Certified bond orders and charges of pyridazine in the Hubbard model

The molecule is C₄H₄N₂, with the SMILES c1ccnnc1. Its six heavy atoms, numbered in that order, have one π orbital each, and the six bonds are 1–2–3–4–5–6 and 1–6. The Hamiltonian is H = −t Σ hᵢⱼ + Σ εᵢnᵢ + U Σ nᵢ↑nᵢ↓, where hᵢⱼ = Σσ (c†ᵢσ cⱼσ + h.c.) hops along a bond. Here t = 1 and U = 2, so energies are in units of t. The site energy εᵢ is −0.5 on nitrogens 4 and 5, and 0 elsewhere.

Consider the lowest state of this finite lattice model with six π electrons and total spin S = Sᶻ = 0, or the equal mixture if there are several. We bound its expectation values of 11 local operators X, such as h₃₄, n₄, n₃↑n₃↓ and S₁·S₂. A bond's order is ⟨hᵢⱼ⟩/2.

Bounds are rounded outwards (lower ones down, upper ones up). Ratios and percentages come from the printed numbers.

The Hückel levels are −2.217, −1.213, −1.101, 0.727, 0.930 and 1.873, so six free electrons close a shell below a gap of 1.828. Atom by atom, the frontier orbitals are (0.26, −0.26, −0.56, −0.35, 0.35, 0.56) at −1.101 and (0.45, −0.45, −0.12, 0.53, −0.53, 0.12) at 0.727. A Lanczos vector of spin 0 over 400 determinants shows that the lowest singlet has ⟨H⟩ ≤ −6.4466, against −6.0442 for the best determinant found, a correlation energy of 0.4024. So that singlet's ⟨X⟩ lies between the least and greatest values over all moments that obey its ceiling on ⟨H⟩, make ⟨A†B⟩ a positive semidefinite matrix, and have ⟨A†Z⟩ = 0 for Z = Σnᵢ − 6 and the total Sᶻ and S⁺. They are also invariant under spin rotations and the symmetry (1↔2, 3↔6, 4↔5). A and B run over 1, cᵢσ, nᵢ, nᵢ↑nᵢ↓, cᵢ↑cᵢ↓ and the spins Sᵢ and the families below, together with adjoints, spin-rotated images and i ↔ j.

level | added | moments | ⟨H⟩ ≥ | room under the ceiling | room/correlation energy | seconds for all X
1 | nᵢ↓cᵢ↑ on the 6 atoms | 90 | −6.6288 | 0.1822 | 45% | 0.8
2 | Sᶻᵢcⱼ↑ + S⁻ᵢcⱼ↓ on the 6 bonds; Sᶻᵢcₖ↑ + S⁻ᵢcₖ↓ on the 6 pairs i, k two bonds apart | 281 | −6.4988 | 0.0522 | 13% | 2.9
3 | nᵢcⱼ↑ on the 6 bonds; c†c and cc on all 15 pairs (the D, Q and G conditions); c†ⱼ↓cᵢ↑cᵢ↓ on the 6 bonds | 687 | −6.4589 | 0.0123 | 3.1% | 16
4 | stationarity conditions, ⟨[H, A†B]⟩ = 0, true of any eigenstate, for A and B of the form cᵢ↑ or nᵢ↓cᵢ↑ | 687 | −6.4588 | 0.0122 | 3.0% | 15

Each end of each interval on ⟨X⟩ has its own verified certificate.

X | free electrons | level 1 | level 2 | level 3 | level 4 | symmetry-averaged trial state
h₁₂ | 1.346 | [0.72, 1.65] | [1.00, 1.50] | [1.143, 1.383] | [1.232, 1.300] | 1.271
h₁₆ | 1.310 | [0.83, 1.58] | [1.02, 1.45] | [1.143, 1.350] | [1.223, 1.276] | 1.253
h₃₄ | 1.345 | [0.84, 1.59] | [1.05, 1.46] | [1.165, 1.368] | [1.243, 1.296] | 1.274
h₄₅ | 1.282 | [0.71, 1.64] | [0.98, 1.47] | [1.114, 1.356] | [1.205, 1.271] | 1.242
h₃₄ − h₄₅ | 0.063 | [−0.75, 0.80] | [−0.40, 0.45] | [−0.179, 0.241] | [−0.023, 0.086] | 0.032
n₃ | 0.923 | [0.77, 1.14] | [0.859, 1.052] | [0.9085, 1.0022] | [0.9494, 0.9606] | 0.9549
n₄ | 1.124 | [0.91, 1.25] | [0.985, 1.166] | [1.0318, 1.1191] | [1.0658, 1.0855] | 1.0754
n₃↑n₃↓ | 0.213 | [0.04, 0.26] | [0.102, 0.212] | [0.1311, 0.1853] | [0.1525, 0.1644] | 0.1600
n₄↑n₄↓ | 0.316 | [0.08, 0.33] | [0.152, 0.281] | [0.1881, 0.2510] | [0.2111, 0.2295] | 0.2219
S₁·S₂ | −0.170 | [−0.62, 0.62] | [−0.36, −0.14] | [−0.296, −0.195] | [−0.263, −0.223] | −0.242
S₄·S₅ | −0.154 | [−0.62, 0.62] | [−0.34, −0.13] | [−0.284, −0.183] | [−0.252, −0.210] | −0.229

Level 2 proves that the interaction lowers ⟨n₃↑n₃↓⟩. Level 3 proves that the interaction lowers ⟨S₁·S₂⟩ and that atom 4 has a negative π charge. Level 4 proves that atom 3 has a positive π charge. No level proves that bond 3–4 has a higher order than 4–5, as in the trial state. Subtracting level 4's intervals of h₃₄ and h₄₅ would give [−0.028, 0.091], 1.09 times as wide as bounding the difference itself. Stationarity narrows the intervals by 58% for S₄·S₅ up to 88% for n₃.

A worse trial state raises the ceiling. At level 3 the interval for h₄₅ then grows like this:

ceiling raised by | room | interval | width/√room
0 | 0.0123 | [1.114, 1.356] | 2.2
0.01 | 0.0223 | [1.069, 1.395] | 2.2
0.04 | 0.0523 | [0.975, 1.474] | 2.2
0.2 | 0.2123 | [0.684, 1.677] | 2.2

From the first row to the third, the width goes as the room to the power 0.50, near the ½ expected if the least energy at fixed ⟨X⟩ is quadratic in ⟨X⟩.